Stark shift of 1-methylcyclopenta-1,3-diene at 15 kV/cm

Treat 1-methylcyclopenta-1,3-diene (SMILES CC1=CC=CC1) as a rigid rotor with principal axes a, b and c, ignoring nuclear spin. Its calculated dipole (B3LYP/def2-SVPD) is 0.54 D along the a axis and 0.48 D along the b axis. With no angular momentum about the field, a state is a function of the field's direction n = (x, y, z) in the frame (a, b, c). In GHz, with its rounded rotational constants, a coupling of 0.5034 per D·kV/cm and L = −i n×∇ on the unit sphere,

H = 8 L_x² + 3.22 L_y² + 2.36 L_z² − 4.08x − 3.62y.

Bound its lowest eigenvalue E, and how well 15 kV/cm orients the dipole. All claims are about this model, not about experiment.

Bounds, including derived ones and any figure marked "at least", are rounded outwards (lower ones down, upper ones up), and the field term's minimum is rounded down. Gaps and percentages come from the printed bounds.

The field term alone gives E ≥ −5.45443. To use the kinetic energy, take Barta's bound E ≥ min Hψ/ψ with ψ = exp(k·n). The linear part of this local energy is (5.58k_x − 4.08)x + (10.36k_y − 3.62)y, when k_z = 0, and the rest is −8(n×k)_x² − 3.22(n×k)_y² − 2.36(n×k)_z². Cancelling the linear part, with k ≈ (0.731, 0.349, 0), proves E ≥ −2.70. The better choice k = (0.5, 0.27, 0) has

Hψ/ψ ≈ −1.29x − 0.8228y − 0.172x² + 0.6372xy − 0.59y² − 1.3882z².

Add 1.389(x² + y² + z² − 1), which is zero, and complete the squares:

1.217(x + 0.2618y − 0.53)² + 0.7156(y − 0.3389)² + 0.0008z² − 1.8131.

Done in exact fractions, this gives E ≥ −1.814.

From above, k = (0.63, 0.32, 0) has |⟨n⟩| = coth 2|k| − 1/(2|k|) = 0.4182999, with |k| = 0.7066116, and energy (0.4182999/0.7066116)(2.79·0.63² + 5.18·0.32² − 4.08·0.63 − 3.62·0.32). Hence E ≤ −1.2378.

For a convergent ladder, keep the spherical harmonics up to J, and within the rest replace the field term by its minimum, about −5.45443. That lowers H and leaves only shell J + 1 coupled; higher shells lie above 2.36(J + 2)(J + 3) − 5.45443. At J = 0 the coupled levels solve E = −4.08²/[3(0.126 − E)] − 3.62²/[3(4.906 − E)], the rest of shell 1 lies at 5.766, and the bound is the least of all these.

J | lower | Ritz (upper) | gap/|E| | time
0 | −2.7 | 0 | 216% | 5 ms
1 | −1.266 | −1.196 | 5.6% | 5 ms
2 | −1.24740 | −1.24685 | 0.044% | 6 ms
3 | −1.2473185 | −1.2473169 | 0.00013% | 8 ms
4 | −1.2473184 | −1.2473183 | 8.0×10⁻⁶% | 7 ms

So the exponentials miss E by 45% from below and 0.76% from above, and the ladder passes them at J = 1 and J = 2. Second-order perturbation theory, −(4.08²/5.58 + 3.62²/10.36)/3 = −1.416, is too low by at least 0.16. Harmonic libration about the field, with quanta 5.074 and 7.622, gives half their sum less 5.45443, or 0.894, too high by at least 2.1. Taken alone, the dipole along a gives [−0.89239, −0.89238] and the dipole along b gives [−0.41044, −0.41043]; their sum is too low by at least 0.055.

E is concave in the field, and its slope against the relative field is −√(4.08² + 3.62²)⟨cos⟩, for the angle between dipole and field. At 14.85 and 15.15 kV/cm it is at least −1.22503 and −1.26976, against at most −1.24731 midway. So (−1.22503 + 1.24731)/0.01 ≤ √(4.08² + 3.62²)⟨cos⟩ ≤ (−1.24731 + 1.26976)/0.01, and for 1-methylcyclopenta-1,3-diene ⟨cos⟩ lies in [0.4084, 0.4116]. The last Ritz state has ⟨n⟩ = (0.377, 0.193, 0), uncertified, for a dipole along (0.748, 0.664, 0). The next eigenvalue of this H, 5.58 above E without a field, lies in [5.794695, 5.794696] by the last row's matrices, which is 7.04201 to 7.04202 above it.

Gaps and ratios use the printed bounds unless stated. Intermediate decimals and uncertified values are each rounded from full precision. The comparisons with E use the table's best bounds, which are tighter than the worked exponentials'.